Ising frustrated two-leg ladder, with J₁, J₂, J₃, J₄ and h

Each cell of an infinite frustrated two-leg ladder has spins a and b, each ±1. A prime marks a spin of the previous cell, and a double prime one of the cell before that. The energy is the sum over cells of w = J₁ab + J₂(aa′ + bb′) + J₃(ab′ + ba′) + J₄(ab″ + ba″) − h(a + b). Bound the least energy per cell, E₀, over all sequences, for (J₁, J₂, J₃, J₄, h) = (1, 3, 2, −1, 9), (−3, 3, 1, 3, 1) and (6, 3, −1, 3, 10).

Write a cell (a, b) as U = ++, X = +−, Y = −+ or D = −−. A sequence is a walk v → v′ on 16 states, the last two cells, and w(x) is the cost of appending x. For any function u, u(v′) − u(v) telescopes, so E₀ ≥ min [w + u(v′) − u(v)] over all steps. Any cycle's mean cost is an upper bound, and the best u reaches the minimum mean cycle.

For (1, 3, 2, −1, 9), no step is cheaper than appending U to UD, so E₀ ≥ 1 − 6 − 4 − 2 − 18 = −29. Let fₖ(v) = min [w + fₖ₋₁(v′)], with f₀ = 0, be the least cost of k steps from v.

v | w(U) | w(X) | w(Y) | w(D) | f₁ | f₂ | f₃ | f₄
UU | −9 | −1 | −1 | 11 | −9 | −20 | −29 | −42
UX | −19 | 1 | −3 | 21 | −19 | −26 | −41 | −48
UY | −19 | −3 | 1 | 21 | −19 | −26 | −41 | −48
UD | −29 | −1 | −1 | 31 | −29 | −34 | −51 | −56
XU | −7 | 1 | −3 | 9 | −7 | −22 | −29 | −44
XX | −17 | 3 | −5 | 19 | −17 | −24 | −39 | −46
XY | −17 | −1 | −1 | 19 | −17 | −24 | −39 | −46
XD | −27 | 1 | −3 | 29 | −27 | −32 | −49 | −54
YU | −7 | −3 | 1 | 9 | −7 | −22 | −29 | −44
YX | −17 | −1 | −1 | 19 | −17 | −24 | −39 | −46
YY | −17 | −5 | 3 | 19 | −17 | −24 | −39 | −46
YD | −27 | −3 | 1 | 29 | −27 | −32 | −49 | −54
DU | −5 | −1 | −1 | 7 | −5 | −22 | −27 | −44
DX | −15 | 1 | −3 | 17 | −15 | −22 | −37 | −44
DY | −15 | −3 | 1 | 17 | −15 | −22 | −37 | −44
DD | −25 | −1 | −1 | 27 | −25 | −30 | −47 | −52

Cutting the walk into free pieces of k steps gives E₀ ≥ min fₖ/k = −29, −17, −17, −14. Karp's algorithm finds the cycle (UD), which gives E₀ ≤ −11, leaving gaps of 47%, 16%, 16%, 7.9%. Gaps are relative to the full range of the energy per cell, from the minimum to the maximum mean cycle, 38. Take u = min [fₖ + 11k] over k = 0 to 4. Then no excess Δ = w + u(v′) − u(v) + 11 is negative:

v | u | Δ(U) | Δ(X) | Δ(Y) | Δ(D)
UU | 0 | 2 | 2 | 2 | 4
UX | −8 | 0 | 14 | 10 | 24
UY | −8 | 0 | 10 | 14 | 24
UD | −18 | 0 | 24 | 24 | 46
XU | 0 | 4 | 4 | 0 | 2
XX | −6 | 0 | 14 | 6 | 20
XY | −6 | 0 | 10 | 10 | 20
XD | −16 | 0 | 24 | 20 | 42
YU | 0 | 4 | 0 | 4 | 2
YX | −6 | 0 | 10 | 10 | 20
YY | −6 | 0 | 6 | 14 | 20
YD | −16 | 0 | 20 | 24 | 42
DU | 0 | 6 | 2 | 2 | 0
DX | −4 | 0 | 10 | 6 | 16
DY | −4 | 0 | 6 | 10 | 16
DD | −14 | 0 | 20 | 20 | 38

Δ vanishes along UD → DU → UD, which repeats (UD), so E₀ = J₁ − 2J₂ − 2J₃ + 2J₄ = −11. The only other such cycle, (UXUY), shares no state with it, so there is no residual entropy. Now vary J₄ alone. As E₀ is concave, certificates at the crossings and limits (not shown) prove the whole table.

a ground state | E₀ | range
(UD) | 2J₄ − 9 | J₄ ≤ 0
(UX) | −9 | 0 ≤ J₄ ≤ 1
(UUD) | (−25 − 2J₄)/3 | 1 ≤ J₄ ≤ 4
(XY) | −3 − 2J₄ | J₄ ≥ 4

For (−3, 3, 1, 3, 1), no step is cheaper than appending U to DD, so E₀ ≥ −3 − 6 − 2 − 6 − 2 = −19.

v | w(U) | w(X) | w(Y) | w(D) | f₁ | f₂ | f₃ | f₄
UU | 9 | 3 | 3 | −15 | −15 | −22 | −33 | −40
UX | 1 | 7 | −1 | −7 | −7 | −20 | −23 | −38
UY | 1 | −1 | 7 | −7 | −7 | −20 | −23 | −38
UD | −7 | 3 | 3 | 1 | −7 | −18 | −25 | −36
XU | 3 | −3 | 9 | −9 | −9 | −16 | −27 | −34
XX | −5 | 1 | 5 | −1 | −5 | −14 | −21 | −32
XY | −5 | −7 | 13 | −1 | −7 | −14 | −21 | −32
XD | −13 | −3 | 9 | 7 | −13 | −16 | −31 | −38
YU | 3 | 9 | −3 | −9 | −9 | −16 | −27 | −34
YX | −5 | 13 | −7 | −1 | −7 | −14 | −21 | −32
YY | −5 | 5 | 1 | −1 | −5 | −14 | −21 | −32
YD | −13 | 9 | −3 | 7 | −13 | −16 | −31 | −38
DU | −3 | 3 | 3 | −3 | −3 | −18 | −25 | −36
DX | −11 | 7 | −1 | 5 | −11 | −20 | −27 | −38
DY | −11 | −1 | 7 | 5 | −11 | −20 | −27 | −38
DD | −19 | 3 | 3 | 13 | −19 | −22 | −37 | −44

So E₀ ≥ min fₖ/k = −19, −11, −37/3, −11. Karp's algorithm finds the cycle (UUDD), which gives E₀ ≤ −9, leaving gaps of 45%, 9.1%, 15%, 9.1%. Gaps are relative to the full range, 22. Take u = min [fₖ + 9k] over k = 0 to 4. Then no excess Δ = w + u(v′) − u(v) + 9 is negative:

v | u | Δ(U) | Δ(X) | Δ(Y) | Δ(D)
UU | −6 | 18 | 16 | 16 | 0
UX | −2 | 12 | 18 | 10 | 0
UY | −2 | 12 | 10 | 18 | 0
UD | 0 | 2 | 10 | 10 | 0
XU | 0 | 6 | 4 | 16 | 0
XX | 0 | 4 | 10 | 14 | 4
XY | 0 | 4 | 2 | 22 | 4
XD | −4 | 0 | 8 | 20 | 10
YU | 0 | 6 | 16 | 4 | 0
YX | 0 | 4 | 22 | 2 | 4
YY | 0 | 4 | 14 | 10 | 4
YD | −4 | 0 | 20 | 8 | 10
DU | 0 | 0 | 10 | 10 | 6
DX | −2 | 0 | 18 | 10 | 12
DY | −2 | 0 | 10 | 18 | 12
DD | −10 | 0 | 20 | 20 | 22

Δ vanishes along DD → DU → UU → UD → DD, which repeats (UUDD), so E₀ = J₁ − 2J₄ = −9. No other cycle ties. A cheapest fault, …(UUDD) UUDUUDD (UUDD)…, pays 2 on UD → DU. Now vary J₃ alone.

a ground state | E₀ | range
(XY) | 2J₃ − 9 | J₃ ≤ 0
(UUDD) | −9 | 0 ≤ J₃ ≤ 2
(UUD) | (−23 − 2J₃)/3 | 2 ≤ J₃ ≤ 7/2
(UD) | −3 − 2J₃ | J₃ ≥ 7/2

For (6, 3, −1, 3, 10), no step is cheaper than appending U to DD, so E₀ ≥ 6 − 6 + 2 − 6 − 20 = −24.

v | w(U) | w(X) | w(Y) | w(D) | f₁ | f₂ | f₃ | f₄
UU | −4 | −6 | −6 | 16 | −6 | −20 | −40 | −60
UX | −8 | 2 | −14 | 20 | −14 | −34 | −54 | −74
UY | −8 | −14 | 2 | 20 | −14 | −34 | −54 | −74
UD | −12 | −6 | −6 | 24 | −12 | −28 | −40 | −60
XU | −10 | −12 | 0 | 22 | −12 | −26 | −46 | −66
XX | −14 | −4 | −8 | 26 | −14 | −28 | −48 | −68
XY | −14 | −20 | 8 | 26 | −20 | −40 | −60 | −80
XD | −18 | −12 | 0 | 30 | −18 | −34 | −46 | −66
YU | −10 | 0 | −12 | 22 | −12 | −26 | −46 | −66
YX | −14 | 8 | −20 | 26 | −20 | −40 | −60 | −80
YY | −14 | −8 | −4 | 26 | −14 | −28 | −48 | −68
YD | −18 | 0 | −12 | 30 | −18 | −34 | −46 | −66
DU | −16 | −6 | −6 | 28 | −16 | −22 | −40 | −60
DX | −20 | 2 | −14 | 32 | −20 | −34 | −54 | −74
DY | −20 | −14 | 2 | 32 | −20 | −34 | −54 | −74
DD | −24 | −6 | −6 | 36 | −24 | −40 | −46 | −64

So E₀ ≥ min fₖ/k = −24, −20, −20, −20. Karp's algorithm finds the cycle (XY), which gives E₀ ≤ −20, leaving gaps of 7.1%, 0, 0, 0. Gaps are relative to the full range, 56. Take u = min [fₖ + 20k] over k = 0 to 4. Then no excess Δ = w + u(v′) − u(v) + 20 is negative:

v | u | Δ(U) | Δ(X) | Δ(Y) | Δ(D)
UU | 0 | 16 | 14 | 14 | 36
UX | 0 | 12 | 22 | 6 | 40
UY | 0 | 12 | 6 | 22 | 40
UD | 0 | 8 | 14 | 14 | 40
XU | 0 | 10 | 8 | 20 | 42
XX | 0 | 6 | 16 | 12 | 46
XY | 0 | 6 | 0 | 28 | 46
XD | 0 | 2 | 8 | 20 | 46
YU | 0 | 10 | 20 | 8 | 42
YX | 0 | 6 | 28 | 0 | 46
YY | 0 | 6 | 12 | 16 | 46
YD | 0 | 2 | 20 | 8 | 46
DU | 0 | 4 | 14 | 14 | 48
DX | 0 | 0 | 22 | 6 | 52
DY | 0 | 0 | 6 | 22 | 52
DD | −4 | 0 | 18 | 18 | 56

Δ vanishes along XY → YX → XY, which repeats (XY), so E₀ = 2J₃ − J₁ − 2J₂ − 2J₄ = −20. No other cycle ties. A cheapest fault, …(XY) UYXY (XY)…, pays 6 on XY → YU, 8 on YU → UY and 6 on UY → YX, or 20 in all. Now vary h ≥ 0 alone.

a ground state | E₀ | range
(XY) | −20 | 0 ≤ h ≤ 18
(U) | 16 − 2h | h ≥ 18